The spinless Salpeter equation for a particle of mass 1 in an algebraic well

In the continuum in three dimensions (ħ = c = 1), H = √(p² + 1) + V(r), with V = −2.5/(1 + 0.1r²)². Bound the lowest level E for ℓ = 0, 1 and 2. Gaps are relative to the binding energy below 1.

Bounds are rounded outwards (lower ones down, upper ones up). Gaps and other percentages come from the printed numbers.

Two local substitutes for the root give lower bounds. One is Herbst's inequality, which in the sector ℓ is |p| ≥ C/r with C = 2Γ(ℓ/2 + 1)²/Γ(ℓ/2 + ½)². It's applied after √(p² + 1) ≥ s|p| + √(1 − s²) for any s in [0, 1]. The other uses that the square root is operator monotone: for any φ(r), 1 + p² ≥ M = 1 + φ′ + (2ℓ + 2)φ/r − φ², so H ≥ V + √M if M ≥ 0. From above, the root lies below each tangent (1 + p² + μ²)/(2μ), which gives a Schrödinger operator, and Ritz's method can take it exactly in momentum space. All bounds are proved in interval arithmetic. Brackets show the gap to the best bound on the other side.

For ℓ = 0, where the binding energy is about 1.42 (uncertified):
- With C = 2/π and s = 0.64, V + 0.64C/r ≥ −1.7, with its minimum at r ≈ 0.79, and the mass adds about 0.768, so E ≥ −0.94 (37%).
- φ = 4.6r/(4 + r²) gives M = 1 + 13.8/(4 + r²) − 30.36r²/(4 + r²)² and E ≥ −0.476 (4.3%), tightest at r ≈ 1.2.
- φ = 3.7r/(4 + r²) + 5.1r/(25 + r²) gives M = 1 + 11.1/(4 + r²) + 15.3/(25 + r²) − 21.09r²/(4 + r²)² − 37.74r²/((25 + r²)(4 + r²)) − 36.21r²/(25 + r²)² and E ≥ −0.449 (2.4%), tightest at r ≈ 1.1.
- The best φ solves a Klein–Gordon problem: a validated node count shows 1 + p² ≥ max(−0.432 − V, 0)², so E ≥ −0.432 (1.2%).
- The nonrelativistic tangent μ = 1 adds 1 to the level of p²/2 + V, at most −1.2659, so E ≤ −0.265 (12%).
- The tangent μ = 1.52 adds about 1.0889 to the level of p²/3.04 + V, at most −1.4601, so E ≤ −0.371 (4.3%).
- The radial function e^(−1.3r) has ⟨V⟩ ≈ −1.9248 and ⟨p²⟩ = 1.69, so Jensen's inequality would put its kinetic term below 1.6402. Its momentum density, ∝ p²/(p² + 1.69)⁴, gives about 1.5430, so E ≤ −0.381 (3.6%).
- Polynomials of 4, 6 and 8 terms times e^(−2.5r) give E ≤ −0.41500, −0.41530 and −0.41530 (1.8 s).
So −0.432 ≤ E ≤ −0.41530, a gap of 1.2%. The last Ritz step gained under 0.1% of that.

For ℓ = 1, where the binding energy is about 0.863 (uncertified):
- With C = π/2 and s = 0.79, V + 0.79C/r ≥ −0.8774, with its minimum at r ≈ 1.2, and the mass adds about 0.6131, so E ≥ −0.265 (47%).
- φ = 5.4r/(4 + r²) gives M = 1 + 27/(4 + r²) − 39.96r²/(4 + r²)² and E ≥ 0.070 (7.8%), tightest at r ≈ 1.6.
- φ = 3.9r/(4 + r²) + 7r/(25 + r²) gives M = 1 + 19.5/(4 + r²) + 35/(25 + r²) − 23.01r²/(4 + r²)² − 54.6r²/((25 + r²)(4 + r²)) − 63r²/(25 + r²)² and E ≥ 0.113 (2.8%), tightest at r ≈ 1.4.
- The best φ gives E ≥ 0.126 (1.3%).
- The nonrelativistic tangent μ = 1 adds 1 to the level of p²/2 + V, at most −0.6324, so E ≤ 0.368 (28%).
- The tangent μ = 1.74 adds about 1.15736 to the level of p²/3.48 + V, at most −0.97139, so E ≤ 0.186 (7.0%).
- The radial function r e^(−1.5r) has ⟨V⟩ ≈ −1.5690 and ⟨p²⟩ = 2.25, so Jensen's inequality would put its kinetic term below 1.8028. Its momentum density, ∝ p⁴/(p² + 2.25)⁶, gives about 1.7225, so E ≤ 0.154 (3.2%).
- Polynomials of 4, 6 and 8 terms times r e^(−2.5r) give E ≤ 0.13795, 0.13725 and 0.13725 (1.8 s).
So 0.126 ≤ E ≤ 0.13725, a gap of 1.3%. The last Ritz step gained under 0.1% of that.

For ℓ = 2, where the binding energy is about 0.412 (uncertified):
- With C = 8/π and s = 0.85, V + 0.85C/r ≥ −0.2328, with its minimum at r ≈ 1.6, and the mass adds about 0.52678, so E ≥ 0.293 (72%).
- φ = 6r/(4 + r²) gives M = 1 + 42/(4 + r²) − 48r²/(4 + r²)² and E ≥ 0.527 (15%), tightest at r ≈ 2.0.
- φ = 4.3r/(4 + r²) + 6.6r/(25 + r²) gives M = 1 + 30.1/(4 + r²) + 46.2/(25 + r²) − 27.09r²/(4 + r²)² − 56.76r²/((25 + r²)(4 + r²)) − 56.76r²/(25 + r²)² and E ≥ 0.571 (4.3%), tightest at r ≈ 1.8.
- The best φ gives E ≥ 0.5815 (1.7%).
- The nonrelativistic tangent μ = 1 adds 1 to the level of p²/2 + V, at most −0.16930, so E ≤ 0.8307 (60%).
- The tangent μ = 1.85 adds about 1.19527 to the level of p²/3.7 + V, at most −0.55822, so E ≤ 0.6371 (13%).
- The radial function r² e^(−1.6r) has ⟨V⟩ ≈ −1.226495 and ⟨p²⟩ = 2.56, so Jensen's inequality would put its kinetic term below 1.88680. Its momentum density, ∝ p⁶/(p² + 2.56)⁸, gives about 1.820805, so E ≤ 0.5944 (3.1%).
- Polynomials of 4, 6 and 8 terms times r² e^(−2.5r) give E ≤ 0.590076, 0.588614 and 0.588558 (1.9 s).
So 0.5815 ≤ E ≤ 0.588558, a gap of 1.7%. The last Ritz step gained 0.79% of that.

The step from ℓ = 0 to ℓ = 1 is therefore between 0.541 and 0.570.